Bounds from closed walks for the attractive Hubbard model on a chain with four-rings and six sites per cell at n = 1

Spin-½ electrons move on an infinite one-dimensional lattice with sites A, B, C, D, E and F in each cell. Each cell's bonds, with the far end's cell offset in brackets, are of four types:
  α: A–B, C–D, with t = 1
  β: A–F, D–E, A–E(1), F–D(1), with t = 1
  γ: B–C, with t = 1
  δ: A–D, with t = 1.5
Coordination numbers are 4 for A and D, and 2 for B, C, E and F.

  H = −Σ_bonds t T_ij + Σ_sites U d_i,

with T_ij = Σ_σ (c†_iσ c_jσ + h.c.), n_i = n_i↑ + n_i↓ and d_i = n_i↑ n_i↓. Here U = −1. There is n = 1 electron per site, and e is the ground-state energy per site. What do closed walks prove about e and ⟨d⟩?

Bounds are rounded outwards (lower ones down, upper ones up). Gaps come from the printed bounds, as does the percentage after “at least”, which is rounded down.

The Langer–Mattis bound. The lattice is bipartite, so averaging over particle–hole conjugation makes every ⟨n_iσ⟩ = ½. Then b_iσ = (2n_i,−σ − 1)c_iσ has {b, b†} = 1 and ⟨{c, b†}⟩ = 0, so c and b obey Pauli's principle as two orbitals would. Since d = (c†b + b†c)/4 + n_σ/2, H is quadratic in them apart from U/4 per site, and a level ε of the hopping matrix gives the block [[ε, −0.125], [−0.125, 0]] for each spin. Filling the negative levels gives
  e ≥ −0.25 − avg √(ε² + 0.0625),
where avg is the mean over that matrix's spectrum. The Fermi sea in a staggered potential ±Δ, averaged over its sign, has ⟨d_i⟩ = ¼ + m_i², m_i being its staggered shift of ⟨n_i↑⟩. With |U|m² ≥ 2Δm − Δ²/|U|,
  e ≤ −0.25 + Δ² − avg √(ε² + Δ²).

At wave number k the levels solve ε⁶ − 9.25ε⁴ + (6 cos k)ε³ + 8.25ε² − (2 cos k)ε = 0. Let w count the walks of j steps to each site, weighted by the product of their t. Then Σw², averaged over the start, is M_2j = avg ε^2j.
  From A (and likewise D), by j:
    1: 1.5 on D; 1 on B, F, E(1). Σw² = 5.25.
    2: 5.25 on A; 2.5 on C; 2 on D(1); 1.5 on F(−1), E. Σw² = 42.3125.
    3: 13.375 on D; 7.75 on B; 7.25 on F, E(1); 3 on A(−1), A(1); 2 on C(1). Σw² ≈ 366.08.
    4: 42.3125 on A; 21.125 on C; 21 on D(1); 16.375 on F(−1), E; 5 on B(1); 4.5 on D(−1); 3 on B(−1), F(1), E(2). Σw² ≈ 3286.1.
  From B (and likewise C), by j:
    1: 1 on A, C. Σw² = 2.
    2: 2.5 on D; 2 on B; 1 on F, E(1). Σw² = 12.25.
    3: 7.75 on A; 4.5 on C; 2.5 on F(−1), E; 2 on D(1). Σw² = 96.8125.
    4: 21.125 on D; 12.25 on B; 9.75 on F, E(1); 5 on A(−1); 3 on A(1); 2 on C(1). Σw² ≈ 824.45.
    5: 63.4375 on A; 33.375 on C; 26.125 on F(−1), E; 26 on D(1); 7.5 on D(−1); 5 on B(−1), B(1); 3 on F(1), E(2). Σw² ≈ 7303.5.
  From E (and likewise F), by j:
    1: 1 on A(−1), D. Σw² = 2.
    2: 2 on F(−1), E; 1.5 on D(−1), A; 1 on B(−1), C. Σw² = 14.5.
    3: 7.25 on A(−1), D; 2.5 on C(−1), B; 1.5 on F(−2), E(−1), F, E(1). Σw² = 126.625.
    4: 16.375 on D(−1), A; 14.5 on F(−1), E; 9.75 on B(−1), C; 3 on A(−2), D(1). Σw² ≈ 1164.9.
    5: 63.3125 on A(−1), D; 26.125 on C(−1), B; 19.375 on F(−2), E(−1), F, E(1); 4.5 on D(−2), A(1); 3 on B(−2), C(1). Σw² ≈ 10942.
Carried on to j = 6, this gives M_2 = (2 × 5.25 + 2 × 2 + 2 × 2)/6 = 37/12, M_4 = (2 × 42.3125 + 2 × 12.25 + 2 × 14.5)/6 = 1105/48, M_6 = 37729/192, M_8 ≈ 1758.5, M_10 ≈ 16159 and M_12 ≈ 151240. Numbers marked ≈ are rounded from exact fractions, which the later steps use.

In x = ε², the square root has negative even derivatives and positive odd ones. So Gauss's quadrature overestimates its mean, and Radau's, with an extra node at x = 0, underestimates it.
  One Gauss node, at M_2: e ≥ −0.25 − √(37/12 + 0.0625) ≥ −2.0237.
  One Radau node, at M_4/M_2 = 1105/148 with weight M_2²/M_4 = 1369/3315, and Δ = 0.3: −0.25 + 0.09 − (1946/3315) × 0.3 − (1369/3315)√(1105/148 + 0.09) gives e ≤ −1.4713.
More nodes are zeros of the orthogonal polynomials P_(j+1) = εP_j − a_j P_(j−1), with a_j = 37/12, 973/222, 131211/72002, ≈2.5422, ≈3.0151, ≈2.7636. An equation with ≈ has rounded coefficients, and the nodes solve the exact one. Each sum is of weight × square root, and its bound is certified from unrounded values.
  Gauss, to M_6: 7784x² − 72302x + 43737 = 0 at 0.65047 and 8.63807; 0.69542 × 0.84438 + 0.30458 × 2.94967 ≈ 1.48561, so e ≥ −1.7357.
  Radau, to M_8, Δ = 0.26: x² − 11.831x + 24.599 ≈ 0 at 2.69165 and 9.13905; 0.45294 × 0.26000 + 0.29721 × 1.66110 + 0.24985 × 3.03425 ≈ 1.36957, so e ≤ −1.5519.
  Gauss, to M_10: x³ − 14.846x² + 52.605x − 16.941 ≈ 0 at 0.35718, 4.99703 and 9.49154; 0.60821 × 0.64783 + 0.18969 × 2.24934 + 0.20210 × 3.09096 ≈ 1.44538, so e ≥ −1.6954.
  Radau, to M_12, Δ = 0.22: x³ − 17.609x² + 85.3x − 84.923 ≈ 0 at 1.33620, 6.50926 and 9.76390; 0.36259 × 0.22000 + 0.30636 × 1.17669 + 0.17156 × 2.56079 + 0.15949 × 3.13246 ≈ 1.37919, so e ≤ −1.5807.
Walks of 16 steps give −1.6731 ≤ e ≤ −1.5858, and of 24 steps give −1.6568 ≤ e ≤ −1.5895, and of 32 steps give −1.6528 ≤ e ≤ −1.5906, in <0.1 s. By Radau's rule the lower formula is at most −1.6513.

Anderson's bound instead spreads one cell of H − μN over equivalent terms of an operator h on the sites A0 B0 C0 D0 F0 E1, numbered from 1, and takes its lowest level over all particle numbers. Sites are named by position, so B1 is site B of cell 1. The best weights, at μ = −0.5, round to
  h = −1.49 T_12 − 0.51 T_34 − 4(T_15 + T_16)/2 − T_23 − 1.5 T_14 − 2.11 d_1 + 0.11 d_4 − 1.02 d_2 − 0.98 d_3 − 2(d_5 + d_6)/2 + 1.06 n_1 − 0.06 n_4 + 0.51 n_2 + 0.49 n_3 + (n_5 + n_6)/2.
With 0, 1, 2, … electrons the lowest levels are about 0.00, −2.90, −6.34, −6.85, −7.728, −7.732, −7.732, −7.732, −7.736, −6.86, −6.35, −2.90, 0.00. The proved minimum gives e ≥ [−7.7359 − 0.5 × 6]/6 ≥ −1.7894. A separate certificate, not shown, has less rounded coefficients, and its own minimum over all particle numbers gives −1.7887.
Below, U varies, and the best bounds' gap is relative to U/2 minus the upper bound.
U | Langer–Mattis | cluster | upper bound | gap
−0.25 | −1.4046 | −1.5691 | −1.3788 | 2.1%
−0.5 | −1.4825 | −1.6402 | −1.4482 | 2.9%
−1 | −1.6528 | −1.7887 | −1.5906 | 5.7%
−2 | −2.0214 | −2.1104 | −1.8969 | 14%
−4 | −2.8248 | −2.8407 | −2.6221 | 33%
The cluster is better in no row. At large |U| the two formulas tend to U/2 − (37/6)/|U| and U/2 − (37/12)/|U|.

At U = −1, a matrix-product state of bond dimension 100 improves the upper bound to −1.6114, so at least 33% of the gap between the two 32-step bounds lies on the upper side. Thus −1.6528 ≤ e ≤ −1.6114. The lower bound comes from walks of 32 steps, by a separate certificate that is not shown. Since e is concave in U with slope ⟨d⟩, the chord to U = −0.25 gives ⟨d⟩ ≥ (−1.4046 + 1.6114)/0.75 ≥ 0.275, and that to U = −4 gives ⟨d⟩ ≤ (−1.6114 + 2.8248)/3 ≤ 0.405. Uncertified, the 32-step lower bound's slope is 0.353, and the best trial state has 0.311.